Delsarte–Yudin and Cohn–Woo three-point bounds for 21 particles on the sphere S² with the Gaussian core exp(−6r²)

N = 21 classical particles lie on the unit sphere in ℝ³, and r is the chord between two. The energy E sums exp(−6r²) over all 210 pairs, and E₀ is its minimum.

Bounds are rounded outwards (lower ones down, upper ones up). The percentages that pairs and triples leave or close come from the printed bounds.

With t = x·y = 1 − r²/2, a pair has f(t) = exp(12t − 12). The zonal polynomials of S² are P₁ = t, P₂ = (3t² − 1)/2, P₃ = (5t³ − 3t)/2, P₄ = (35t⁴ − 30t² + 3)/8, P₅ = (63t⁵ − 70t³ + 15t)/8, P₆ = (231t⁶ − 315t⁴ + 105t² − 5)/16, … By the addition theorem, each structure factor S_k = 1 + (2/21) Σ_pairs P_k(t) is a sum of squares. For h = Σ c_k P_k,
E = 220.5 c₀ − 10.5 h(1) + Σ_pairs (f − h) + 10.5 Σ_(k≥1) c_k S_k,
so E₀ ≥ 220.5 c₀ − 10.5 h(1) if h ≤ f and c₁, c₂, … ≥ 0.

Where should h touch f? The uniform moments are ⟨t^j⟩ = 0, 1/3, 0, 1/5, 0, 1/7, 0, 1/9, … If S₁ to S_m vanished, a particle's 20 partners would have Σ t^j = 21⟨t^j⟩ − 1 = −1, 6, −1, 16/5, −1, 2, −1, 4/3, … up to j = m. Rule m, the Gauss or Radau quadrature for these sums, puts w partners at each root t of a polynomial. As f's derivatives are nonnegative, its Hermite interpolant there is an h ≤ f. Each has c_k ≥ 0, and proves E₀ ≥ 10.5 Σ w f. The last column is the rule's own 1 + Σ w P_(m+1)(t), which no real configuration can make negative. All entries are calculated from the unrounded t and w.
m | polynomial | t (w) | f(t) | lower bound | S_(m+1)
1 | 20t + 1 | −1/20 (20) | 3.372×10⁻⁶ | 0.0007 | −8.9
2 | (t + 1)(19t − 5) | −1 (4.96), 5/19 (15.04) | 3.775×10⁻¹¹, 0.0001445 | 0.02 | −9.2
3 | 17t² + 2t − 5 | −0.604 (9.84), 0.487 (10.16) | 4.355×10⁻⁹, 0.002113 | 0.225 | −5.8
4 | (t + 1)(25t² − 6t − 5) | −1 (2.15), −0.343 (9.99), 0.583 (7.86) | 3.775×10⁻¹¹, 1.002×10⁻⁷, 0.006714 | 0.553 | −5.3
5 | 20t³ + 5t² − 10t − 1 | −0.798 (5.23), −0.097 (8.55), 0.645 (6.21) | 4.261×10⁻¹⁰, 1.916×10⁻⁶, 0.01415 | 0.923 | −2.9
6 | (t + 1)(105t³ − 5t² − 45t + 1) | −1 (1.09), −0.642 (5.88), 0.022 (7.48), 0.668 (5.55) | 3.775×10⁻¹¹, 2.755×10⁻⁹, 8.019×10⁻⁶, 0.01859 | 1.083 | −0.82
7 | 175t⁴ + 140t³ − 90t² − 60t + 3 | −0.938 (1.9), −0.580 (5.53), 0.047 (7.13), 0.671 (5.45) | 7.968×10⁻¹¹, 5.814×10⁻⁹, 1.079×10⁻⁵, 0.01930 | 1.1047 | 4.9
At m = 8, the rule has a root outside (−1, 1). Rule 7 has S₉ = 4.2, S₁₀ = −3.0, S₁₁ = 0.75, S₁₂ = 0.45, S₁₃ = 0.55. Imposing S_k ≥ 0 up to k = 24 gives 1.1172.

For an explicit h of degree 5, round the nodes to −0.8, −0.8, −0.1, −0.1, 0.65, 0.65 (doubled where h is tangent). Calculated unrounded and shown to 5 decimals (or to one digit where that would give 0), f's divided differences are
order 0: 4×10⁻¹⁰, 4×10⁻¹⁰, 2×10⁻⁶, 2×10⁻⁶, 0.015, 0.015
order 1: 5×10⁻⁹, 3×10⁻⁶, 0.00002, 0.01999, 0.17995
order 2: 4×10⁻⁶, 0.00003, 0.02663, 0.21327
order 3: 0.00003, 0.01834, 0.24886
order 4: 0.01263, 0.15898
order 5: 0.10093
h = 4×10⁻¹⁰ + (5×10⁻⁹)(t + 0.8) + (4×10⁻⁶)(t + 0.8)² + 0.00003(t + 0.8)²(t + 0.1) + 0.01263(t + 0.8)²(t + 0.1)² + 0.10093(t + 0.8)²(t + 0.1)²(t − 0.65)
= −0.00033 − 0.00695t − 0.03679t² + 0.00258t³ + 0.1287t⁴ + 0.10093t⁵
= 0.01314 + 0.03785 P₁ + 0.04901 P₂ + 0.04589 P₃ + 0.02942 P₄ + 0.01282 P₅.
Here f − h = (t + 0.8)²(t + 0.1)²(t − 0.65)² f⁽⁶⁾(ξ)/720 ≥ 0, h(1) = 0.18813 and E₀ ≥ 0.92.

Could real particles follow rule 7? Call its shells A, B, C, D. The polynomials ℓ_a = Σ ℓ_ak P_k that are 1 on shell a and 0 on the others are 0.0488 − 0.3794 P₁ + 0.1621 P₂ − 0.7063 P₃, 0.3664 − 0.149 P₁ + 0.5222 P₂ + 1.4257 P₃, 0.2149 − 0.3255 P₁ − 1.4649 P₂ − 1.0378 P₃, 0.37 + 0.8539 P₁ + 0.7806 P₂ + 0.3184 P₃. Sums of their products would be uniform averages, so a pair in shell c, at t, would carry 21 Σ ℓ_ak ℓ_bk P_k(t)/n_k − ℓ_a(1)δ_bc − ℓ_b(1)δ_ac triangles with the other sides a and b, where n_k = 1, 3, 5, 7 counts harmonics. The table uses the unrounded t and ℓ, and takes each triangle on one of its sides.
ab on c | Gram determinant | count
AA on A | −3.287 | −0.035
AB on A | −2.116 | 0.109
AC on A | −0.678 | −0.235
AD on A | −0.029 | 1.06
BB on A | −1.184 | −0.383
BC on A | −0.167 | 1.611
BD on A | 0.064 | 4.192
CC on A | 0.112 | 5.54
CD on A | −0.391 | 0.21
DD on A | −1.625 | −0.016
BB on B | −0.401 | 0.733
BC on B | 0.356 | 2.358
BD on B | 0.328 | 1.569
CC on B | 0.656 | 1.819
CD on B | 0.174 | 2.396
DD on B | −0.76 | 0.041
CC on C | 0.994 | 1.528
CD on C | 0.548 | 1.71
DD on C | 0.139 | 1.821
DD on D | 0.253 | 2.027
The count is negative for AA on A, AC on A, BB on A and DD on A. The count is positive, although a negative determinant forbids the triangle, for AB on A, AD on A, BC on A, CD on A, BB on B and DD on B.

For three distinct particles x, y, z let u = x·y, v = x·z, p = y·z − uv and q = (1 − u²)(1 − v²). The zonal polynomials of the azimuths about x become Q₀ = 1, Q₁ = p, Q₂ = 2p² − q, Q₃ = 4p³ − 3pq, Q₄ = 8p⁴ − 8p²q + q², Q₅ = 16p⁵ − 20p³q + 5pq², … Averaged over triples, M_k[i, j] = 19⟨u^i v^j Q_k⟩ + ⟨u^(i+j) (1 − u²)^k⟩ is positive semidefinite, by the same addition theorem, and the Gram determinant requires q ≥ p². A semidefinite program adds this up to total degree D, and interval arithmetic verifies its bound.
D | moments | nearest shells t (w) with w > 0.06, uncertified | lower bound | seconds
14 | 146 | …, −0.26 (0.3), −0.06 (4), 0.14 (3.5), 0.66 (3.4), 0.69 (2) | 1.1233 | 2.4
16 | 203 | …, −0.06 (3.8), 0.14 (3.5), 0.52 (0.4), 0.68 (5), 0.76 (0.1) | 1.1467 | 6.9

The best of 1000 numerical descents has, numerically, the point group C4v and 6 kinds of site (4 + 4 + 4 + 4 + 4 + 1), with t from −0.997 to 0.716. Its verified energy gives 1.1467 ≤ E₀ ≤ 1.1961. Pairs alone leave 6.6% of the upper bound. Triples close 7.7% of that at D = 14 and 37.4% at D = 16, leaving 4.1%.

At D = 16 the gain over pairs (uncertified) falls to 93% without M₀, 24% without M₁, 58% without M₂, 57% without M₃, 76% without M₄ and 76% without M₅. It stays above 95% without q ≥ p². These tests don't cover the other constraints. S₁ to S₁₀ are 0.00089, 0.00084, 0.00060, 0.0011, 0.00076, 0.017, 0.29, 5.1, 1.7, 0.15 in the relaxed optimum and 1.3×10⁻⁶, 4.3×10⁻⁵, 0.00055, 0.011, 0.023, 0.0090, 0.54, 5.0, 0.76, 0.87 in the trial. On the trial, the certificate's slack comes from penalized triangles (74%), M₄ (8%) and smaller terms (18%).